Lattice gas on the Cairo pentagonal lattice, with V₁, V₂, V₄, V₅, ε_A and ε_B

The infinite Cairo pentagonal lattice has sites (0,0), (4,4) of type A and (1,−3), (−3,−1), (3,1), (−1,3) of type B, repeated with periods (8,0) and (0,8), with metric R² = x² + y². Each site has an occupation n = 0 or 1, and H = Σ V nᵢnⱼ, counting each pair once, with couplings labelled by symmetry class. A particle also costs ε_A on type A and ε_B on type B.

class | R² | example | pairs per site
1 | 8 | (5,−1) to (3,1), B–B | 1/3
2 | 10 | (0,0) to (3,1), A–B | 4/3
4 | 26 | (0,0) to (1,5), A–B | 4/3
5 | 32 | (0,0) to (4,4), A–A | 2/3

Bound the least energy per site E₀ at each density θ from 0 to 1, for (V₁, V₂, V₄, V₅, ε_A, ε_B) = (5, 2, 1, 1, 0, 0), (20, 7, −5, −5, 10, 0), (5, 3, 1, 1, 0, 2) and (5, 3, 3, 1, 0, 2).

With spatial averages θ = ⟨n⟩ and P = ⟨nᵢnⱼ⟩, the energy per site is E = (1/3)V₁P₁ + (4/3)V₂P₂ + (4/3)V₄P₄ + (2/3)V₅P₅ + (1/3)ε_A θ_A + (2/3)ε_B θ_B. An inequality that holds in every state of a small cluster can be averaged over all the cluster's symmetry images. That makes it a linear constraint on these moments in any configuration, periodic or not. Below, a, b, c, … are the values on a cluster's sites, in order, and brackets give the classes of their pairs. Coexisting domains of two structures attain the chord between their points (θ, E). Kanamori's method proves a chord to be E₀ by writing E minus the chord as a sum of nonnegative terms. Overall θ = (θ_A + 2θ_B)/3.

For (5, 2, 1, 1, 0, 0), E = (5/3)P₁ + (8/3)P₂ + (4/3)P₄ + (2/3)P₅. A search of periodic cells suggests these structures, with moments (θ_A, θ_B, P₁, P₂, P₄, P₅):
I: the empty lattice; (0, 0, 0, 0, 0, 0); θ = 0, E = 0
II: particles only where x ≡ 1 mod 4 (6-site cell); (0, 1/2, 0, 0, 0, 0); θ = 1/3, E = 0
III: particles only at (5,−1), (0,0), (−5,1), (7,3), (1,5), with periods (8,8), (8,−8) (12-site cell); (1/4, 1/2, 0, 0, 1/4, 0); θ = 5/12, E = 1/3
IV: vacancies on type A and particles on type B; (0, 1, 1, 0, 0, 0); θ = 2/3, E = 5/3
V: vacancies only where x ≡ 4 mod 8 (6-site cell); (1/2, 1, 1, 1/2, 1/2, 0); θ = 5/6, E = 11/3
VI: the full lattice; (1, 1, 1, 1, 1, 1); θ = 1, E = 19/3

Chord I–II is exact, as E = (5/3)P₁ + (8/3)P₂ + (4/3)P₄ + (2/3)P₅ ≥ 0.
On the triangle a (5,−1), b (0,0), c (3,1) [types BAB; ac in class 1; bc in 2; ab in 4], the integer N = a+b+c has ⟨N⟩ = θ_A + 2θ_B and ⟨N²⟩ = θ_A + 2θ_B + 2P₁ + 2P₂ + 2P₄, so (N−1)(N−2) ≥ 0 gives L₁ = 1 − θ_A − 2θ_B + P₁ + P₂ + P₄ ≥ 0.
Chord II–III is exact, as E − (4θ − 4/3) = (4/3)L₁ + (1/3)P₁ + (4/3)P₂ + (2/3)P₅ ≥ 0.
On (5,−1), (3,1) [types BB; in class 1], L₂ = ⟨(1−a)(1−b)⟩ = 1 − 2θ_B + P₁ ≥ 0.
On the triangle a (0,0), b (3,1), c (4,4) [types ABA; ab, bc in 2; ac in 5], (a+b+c−1)(a+b+c−2) ≥ 0 gives L₃ = 1 − 2θ_A − θ_B + 2P₂ + P₅ ≥ 0.
Chord III–IV is exact, as E − ((16/3)θ − 17/9) = (4/3)L₁ + (1/3)L₂ + (2/9)L₃ + (8/9)P₂ + (4/9)P₅ ≥ 0.
On (0,0), (1,5) [types AB; in class 4], L₄ = ⟨(1−a)(1−b)⟩ = 1 − θ_A − θ_B + P₄ ≥ 0.
On (0,0), (3,1) [types AB; in class 2], L₅ = ⟨(1−a)(1−b)⟩ = 1 − θ_A − θ_B + P₂ ≥ 0.
Chord IV–V is exact, as E − (12θ − 19/3) = (5/3)L₂ + (2/3)L₃ + (4/3)L₄ + (4/3)L₅ + (4/3)(1 − θ_B) ≥ 0.
On (0,0), (4,4) [types AA; in class 5], L₆ = ⟨(1−a)(1−b)⟩ = 1 − 2θ_A + P₅ ≥ 0.
Chord V–VI is exact, as E − (16θ − 29/3) = (5/3)L₂ + (4/3)L₄ + (8/3)L₅ + (2/3)L₆ + (10/3)(1 − θ_B) ≥ 0.

So at chemical potential μ the ground state has θ = 1/3 for 0 < μ < 4, θ = 5/12 for 4 < μ < 16/3, θ = 2/3 for 16/3 < μ < 12 and θ = 5/6 for 12 < μ < 16. A linear program at fixed θ also bounds E₀, starting from the range that the one-site moments leave each term alone (Fréchet's inequalities). The table gives its bound at the θ of II, III, IV and V as larger clusters are admitted, and the worst gap there, relative to the 31/27 by which IV beats a random arrangement with the same θ, which has E = 76/27.

θ | 1/3 | 5/12 | 2/3 | 5/6 | gap
each term alone (Fréchet) | 0 | 0 | 5/3 | 11/3 | 29%
plus L on ≤ 3 sites | 0 | 1/3 | 5/3 | 11/3 | 0

For (20, 7, −5, −5, 10, 0), E = (10/3)θ_A + (20/3)P₁ + (28/3)P₂ − (20/3)P₄ − (10/3)P₅. The candidates are:
I: θ = 0, E = 0
VII: particles only where x − y ≡ 0, 6, 10 mod 16 (12-site cell); (1/2, 1/4, 0, 0, 1/4, 1/4); θ = 1/3, E = −5/6
III: θ = 5/12, E = −5/6
VIII: vacancies only at (5,−1), (0,0), (−5,1), (7,3), (1,5), with periods (8,8), (8,−8) (12-site cell); (3/4, 1/2, 0, 1/4, 1/2, 1/2); θ = 7/12, E = −1/6
IX: vacancies only where y ≡ 3 mod 4 (6-site cell); (1, 1/2, 0, 1/2, 1/2, 1); θ = 2/3, E = 4/3
VI: θ = 1, E = 28/3

On the sites of L₄, L₇ = ⟨b(1−a)⟩ = θ_B − P₄ ≥ 0.
On (5,−1), (0,0), (4,4) [types BAA; ab, ac in 4; bc in 5], (b+c−a)(b+c−a−1) ≥ 0 gives L₈ = θ_B − 2P₄ + P₅ ≥ 0.
On (4,−4), (0,0), (3,1) [types AAB; bc in 2; ac in 4; ab in 5], (b+c−a)(b+c−a−1) ≥ 0 gives L₉ = θ_A + P₂ − P₄ − P₅ ≥ 0.
Chord I–VII is exact, as E + (5/2)θ = (5/6)L₇ + (5/6)L₈ + (25/6)L₉ + (20/3)P₁ + (31/6)P₂ ≥ 0.
Chord VII–III is exact, as E + 5/6 = (5/6)L₃ + (5/6)L₈ + 5L₉ + (20/3)P₁ + (8/3)P₂ ≥ 0.
Chord III–VIII is exact, as E − (4θ − 5/2) = (2/3)L₂ + (11/6)L₃ + (1/2)L₈ + (17/3)L₉ + 6P₁ ≥ 0.
Chord VIII–IX is exact, as E − (18θ − 32/3) = (14/3)L₂ + 6L₅ + (10/3)L₇ + (10/3)L₉ + 2P₁ ≥ 0.
Chord IX–VI is exact, as E − (24θ − 44/3) = (20/3)L₂ + 7L₅ + (13/3)L₇ + (7/3)L₉ + (1 − P₅) ≥ 0.
So θ = 1/3 for −5/2 < μ < 0, θ = 5/12 for 0 < μ < 4, θ = 7/12 for 4 < μ < 18 and θ = 2/3 for 18 < μ < 24. At θ = 7/12 the linear program's bound, with Fréchet's inequalities always kept, drops from −1/6 to −11/9 without L₉. No other single L matters there.

For (5, 3, 1, 1, 0, 2), E = (4/3)θ_B + (5/3)P₁ + 4P₂ + (4/3)P₄ + (2/3)P₅. The candidates are:
I: θ = 0, E = 0
X: particles only where x ≡ 4 mod 8 (6-site cell); (1/2, 0, 0, 0, 0, 0); θ = 1/6, E = 0
III: θ = 5/12, E = 1
IV: θ = 2/3, E = 3
V: θ = 5/6, E = 17/3
VI: θ = 1, E = 9

Chord I–X is exact, as E = (4/3)θ_B + (5/3)P₁ + 4P₂ + (4/3)P₄ + (2/3)P₅ ≥ 0.
On a (0,0), b (−1,3), c (4,4), d (1,5) [types ABAB; bd in 1; ab, cd in 2; ad, bc in 4; ac in 5], N = a+b+c+d has ⟨N⟩ = 2θ_A + 2θ_B and ⟨N²⟩ = 2θ_A + 2θ_B + 2P₁ + 4P₂ + 4P₄ + 2P₅, so (N−1)(N−2) ≥ 0 gives L₁₀ = 1 − 2θ_A − 2θ_B + P₁ + 2P₂ + 2P₄ + P₅ ≥ 0.
Chord X–III is exact, as E − (4θ − 2/3) = (2/3)L₁₀ + P₁ + (8/3)P₂ ≥ 0.
Chord III–IV is exact, as E − (8θ − 7/3) = (4/3)L₁ + (1/3)L₂ + (2/3)L₃ + (4/3)P₂ ≥ 0.
Chord IV–V is exact, as E − (16θ − 23/3) = (5/3)L₂ + (2/3)L₃ + (4/3)L₄ + (8/3)L₅ + (4/3)(1 − θ_B) ≥ 0.
Chord V–VI is exact, as E − (20θ − 11) = (5/3)L₂ + (4/3)L₄ + 4L₅ + (2/3)L₆ + (10/3)(1 − θ_B) ≥ 0.
So θ = 1/6 for 0 < μ < 4, θ = 5/12 for 4 < μ < 8, θ = 2/3 for 8 < μ < 16 and θ = 5/6 for 16 < μ < 20.

For (5, 3, 3, 1, 0, 2), E = (4/3)θ_B + (5/3)P₁ + 4P₂ + 4P₄ + (2/3)P₅. The candidates are:
I: θ = 0, E = 0
X: θ = 1/6, E = 0
II: θ = 1/3, E = 2/3
IV: θ = 2/3, E = 3
V: θ = 5/6, E = 7
VI: θ = 1, E = 35/3

Chord I–X is exact, as E = (4/3)θ_B + (5/3)P₁ + 4P₂ + 4P₄ + (2/3)P₅ ≥ 0.
Chord X–II is exact, as E − (4θ − 2/3) = (2/3)L₁₀ + P₁ + (8/3)P₂ + (8/3)P₄ ≥ 0.
Chord II–IV is exact, as E − (7θ − 5/3) = L₁ + (2/3)L₁₀ + (5/3)P₂ + (5/3)P₄ ≥ 0.
Chord IV–V is exact, as E − (24θ − 13) = (5/3)L₂ + (2/3)L₃ + 4L₄ + (8/3)L₅ + 4(1 − θ_B) ≥ 0.
Chord V–VI is exact, as E − (28θ − 49/3) = (5/3)L₂ + 4L₄ + 4L₅ + (2/3)L₆ + 6(1 − θ_B) ≥ 0.
So θ = 1/6 for 0 < μ < 4, θ = 1/3 for 4 < μ < 7, θ = 2/3 for 7 < μ < 24 and θ = 5/6 for 24 < μ < 28.

The searches whose results were kept took 0.4 s.